Lehmann's bounds on four ³Σ⁺ and two ¹Σ⁺ levels of Li₃He⁹⁺ (line with spacings R, 2R and R, R = 1 bohr)

Two electrons move in the continuum around fixed nuclei: Li(1), Li(2), Li(3) and He lie on a line in that order, with spacings R, 2R and R, where R = 1. In atomic units Ĥ = h₁ + h₂ + 1/r₁₂, with h = −∇²/2 − 3/r_Li(1) − 3/r_Li(2) − 3/r_Li(3) − 2/r_He. Energies omit the nuclear repulsion, 6/1 + 9/1 + 9/2 + 6/3 + 9/3 + 6/4 = 26. The point group is C∞v, of whose rotations about the z axis only multiples of 45° are used to sort the states. In each of the sectors ³Σ⁺ (totally symmetric) and ¹Σ⁺, the levels are E₀ ≤ E₁ ≤ …, with each multiplet counted once. Enclose the lowest few together.

Energy bounds are rounded outwards (lower ones and ρ down, upper ones up), and certified gaps are rounded up. Heights above E₀ and their percentages come from the printed bounds.

The states of h below −2.96 are counted by the eigenvalues above 1 of its Birman–Schwinger kernel. Expanding that in 2024 Sturmians, with a bound on the rest, shows that eigenvalue number 24 is at most 0.998, so there are only 23: 9×σ + 5×π + 2×δ. Gaussian orbitals |i⟩ approximate those, and 6×σ + 3×π more allow for correlation. Bounds on their residuals prove h ≥ Σ eᵢ|i⟩⟨i| − 2.96(1 − P), where P projects on all 35. These are the main ones used below, with their radius about the centre of charge, their mean inverse distance from each kind of centre (which shows where they sit) and their e:

orbital | √⟨r²⟩ | ⟨1/r_Li(1)⟩ | ⟨1/r_Li(2)⟩ | ⟨1/r_Li(3)⟩ | ⟨1/r_He⟩ | e
1σ | 1.31 | 1.71 | 2.48 | 0.44 | 0.30 | −10.154
2σ | 1.38 | 0.34 | 0.49 | 2.95 | 1.11 | −9.089
3σ | 1.61 | 2.47 | 1.79 | 0.42 | 0.29 | −8.254
4σ | 2.00 | 0.32 | 0.47 | 1.16 | 1.99 | −6.133
5σ | 1.5 | 0.55 | 0.94 | 1.00 | 0.68 | −5.129

Without repulsion a configuration has its bare energy, the sum of its e. A state with an electron outside P is only known to lie above −10.154 − 2.96 = −13.114, a ceiling on every bound from these orbitals. Bazley's projection restores part of the repulsion: by Cauchy–Schwarz, 1/r₁₂ is at least the operator that is (Q r₁₂ Q)⁻¹ on a set Q of configurations and 0 elsewhere, so that replacement lowers every level.

Alone in Q, a configuration is lifted by 1/⟨r₁₂⟩, which is less than its true ⟨1/r₁₂⟩, while the others stay at their bare energies. The lowest few are:

sector | configuration | bare | ⟨r₁₂⟩ | bare + 1/⟨r₁₂⟩ | ⟨1/r₁₂⟩
³Σ⁺ | 1σ 2σ | −10.154 − 9.089 = −19.243 | 2.473 | −18.84 | 0.431
³Σ⁺ | 1σ 3σ | −10.154 − 8.254 = −18.408 | 1.175 | −17.56 | 0.963
³Σ⁺ | 2σ 3σ | −9.089 − 8.254 = −17.343 | 2.739 | −16.98 | 0.400
³Σ⁺ | 1σ 4σ | −10.154 − 6.133 = −16.287 | 2.970 | −15.95 | 0.388
³Σ⁺ | 1σ 5σ | −10.154 − 5.129 = −15.283 | 1.923 | −14.76 | 0.656
¹Σ⁺ | (1σ)² | −10.154 − 10.154 = −20.308 | 0.8145 | −19.08 | 1.65
¹Σ⁺ | 1σ 2σ | −10.154 − 9.089 = −19.243 | 2.462 | −18.84 | 0.440
¹Σ⁺ | 1σ 3σ | −10.154 − 8.254 = −18.408 | 0.7302 | −17.04 | 1.91
¹Σ⁺ | (2σ)² | −9.089 − 9.089 = −18.178 | 0.7537 | −16.85 | 1.84
¹Σ⁺ | 2σ 3σ | −9.089 − 8.254 = −17.343 | 2.702 | −16.97 | 0.427

That projection supplies a ρ ≤ Eₙ. Take the lowest n Ritz functions ψ of K correlated Gaussians, with upper bounds λ and residuals r = (Ĥ − λ)ψ. If their matrix of (Ĥ − x)(Ĥ − ρ) has k negative eigenvalues, then at least k levels lie between x and ρ, so Eₙ₋ₖ > x. That is Lehmann's bound. Even with half its kinetic energy, h is certified to stay above −18.1. So with T the electrons' kinetic energy and any s > 0, Ĥ + c ≥ (T + s)/2 for c = 36.2 + s/2. Dividing the product by Ĥ + c gives a weighted bound, in which (ρ + c)μ takes the place of ‖r‖² when x is near λ, for a certified μ ≥ 2⟨r|(T + s)⁻¹|r⟩. For comparison, "one by one" estimates the gap from applying that to single functions from the top down, each taking as its ρ the better of the result for the level above and Bazley's bound on it.

³Σ⁺ has 15·14/2 (σ⊗σ) + 8·7/2 (π⊗π) + 2·1/2 (δ⊗δ) = 134 configurations. With Q made from the lowest orbitals:

orbitals | size of Q | E₀ ≥ | E₁ ≥ | E₂ ≥ | E₃ ≥ | E₄ ≥
2 | 1 | −18.839 | −18.408 | −17.343 | −16.287 | −15.283
3 | 3 | −18.829 | −17.555 | −16.964 | −16.287 | −15.283
4 | 6 | −18.823 | −17.552 | −16.958 | −15.938 | −15.283
7 | 10 | −18.822 | −17.539 | −16.953 | −15.926 | −14.712
11 | 22 | −18.821 | −17.529 | −16.948 | −15.922 | −14.701
23 | 47 | −18.820 | −17.520 | −16.948 | −15.919 | −14.692
28 | 82 | −18.820 | −17.500 | −16.946 | −15.918 | −14.667
35 | 134 | −18.819 | −17.480 | −16.944 | −15.916 | −14.659

Take n = 4, ρ = −14.659, s = 10 and c = 41.2. In brackets is each Ritz value's gap to its weighted lower bound, with both rounded outwards:

K | λ₀ | λ₁ | λ₂ | λ₃ | seconds
8 | −17.962 (no bound) | −16.960 (no bound) | −15.891 (no bound) | −14.453 (no bound) | 0.5
16 | −18.513 (5.254) | −16.967 (4.733) | −16.548 (4.706) | −15.522 (4.982) | 1
32 | −18.656 (0.819) | −17.191 (1.952) | −16.721 (1.778) | −15.683 (2.499) | 2.0
64 | −18.682 (0.124) | −17.250 (0.261) | −16.777 (0.313) | −15.773 (0.743) | 5.0
128 | −18.689 (0.019) | −17.261 (0.041) | −16.787 (0.052) | −15.787 (0.120) | 16
256 | −18.6908 (0.0020) | −17.2626 (0.0051) | −16.7894 (0.0055) | −15.789 (0.015) | 58

At K = 256, the certified gaps compare with the estimates from the matrix's diagonal alone:

level | ‖r‖²/(ρ − λ) | unweighted gap | μ(ρ + c)/(ρ − λ) | weighted gap | one by one
E₀ | 2.94/4.0318 ≈ 0.73 | 0.76 | 0.000284·26.541/4.0318 ≈ 0.0019 | 0.0020 | 0.0048
E₁ | 3.13/2.6036 ≈ 1.2 | 1.3 | 0.000488·26.541/2.6036 ≈ 0.0050 | 0.0051 | 0.026
E₂ | 3.48/2.1304 ≈ 1.6 | 1.7 | 0.000439·26.541/2.1304 ≈ 0.0055 | 0.0055 | 0.011
E₃ | 2.35/1.130 ≈ 2.1 | 2.1 | 0.000573·26.541/1.130 ≈ 0.013 | 0.015 | 0.013

level | leading configurations (uncertified) | best enclosure | height above E₀
E₀ | 1σ 2σ over 99% | [−18.6928, −18.6908] | —
E₁ | 1σ 3σ 99% | [−17.2677, −17.2626] | [1.4231, 1.4302] (±0.25%)
E₂ | 2σ 3σ 99% | [−16.7949, −16.7894] | [1.8959, 1.9034] (±0.20%)
E₃ | 1σ 4σ 98% | [−15.804, −15.789] | [2.8868, 2.9038] (±0.29%)

¹Σ⁺ has 15·16/2 (σ⊗σ) + 8·9/2 (π⊗π) + 2·3/2 (δ⊗δ) = 159 configurations. With Q made from the lowest orbitals:

orbitals | size of Q | E₀ ≥ | E₁ ≥ | E₂ ≥
1 | 1 | −19.243 | −19.081 | −18.408
2 | 3 | −19.082 | −18.831 | −18.408
3 | 6 | −19.022 | −18.820 | −17.026
4 | 10 | −19.021 | −18.812 | −17.020
7 | 16 | −18.994 | −18.809 | −17.015
11 | 31 | −18.978 | −18.806 | −17.001
23 | 63 | −18.970 | −18.805 | −16.992
28 | 102 | −18.940 | −18.802 | −16.982
35 | 159 | −18.905 | −18.791 | −16.974

Its E₁ ≥ −18.791 is below every λ₀ found, so n = 1 would fail. Take n = 2, ρ = −16.974, s = 10 and c = 41.2. In brackets is each Ritz value's gap to its weighted lower bound, with both rounded outwards:

K | λ₀ | λ₁ | seconds
8 | −18.362 (7.959) | −18.240 (5.858) | 0.5
16 | −18.594 (2.797) | −18.476 (2.777) | 1
32 | −18.689 (0.813) | −18.565 (0.810) | 2.1
64 | −18.713 (0.170) | −18.588 (0.137) | 5.0
128 | −18.718 (0.018) | −18.591 (0.019) | 16
256 | −18.7190 (0.0019) | −18.5920 (0.0018) | 58

At K = 256, the certified gaps compare with the estimates from the matrix's diagonal alone:

level | ‖r‖²/(ρ − λ) | unweighted gap | μ(ρ + c)/(ρ − λ) | weighted gap | one by one
E₀ | 1.88/1.7450 ≈ 1.1 | 1.2 | 0.000131·24.226/1.7450 ≈ 0.0018 | 0.0019 | 0.024
E₁ | 1.72/1.6180 ≈ 1.1 | 1.1 | 0.000113·24.226/1.6180 ≈ 0.0017 | 0.0018 | 0.0017

level | leading configurations (uncertified) | best enclosure | height above E₀
E₀ | 1σ 2σ 75%, (1σ)² 23% | [−18.7209, −18.7190] | —
E₁ | (1σ)² 73%, 1σ 2σ 24% | [−18.5938, −18.5920] | [0.1252, 0.1289] (±1.5%)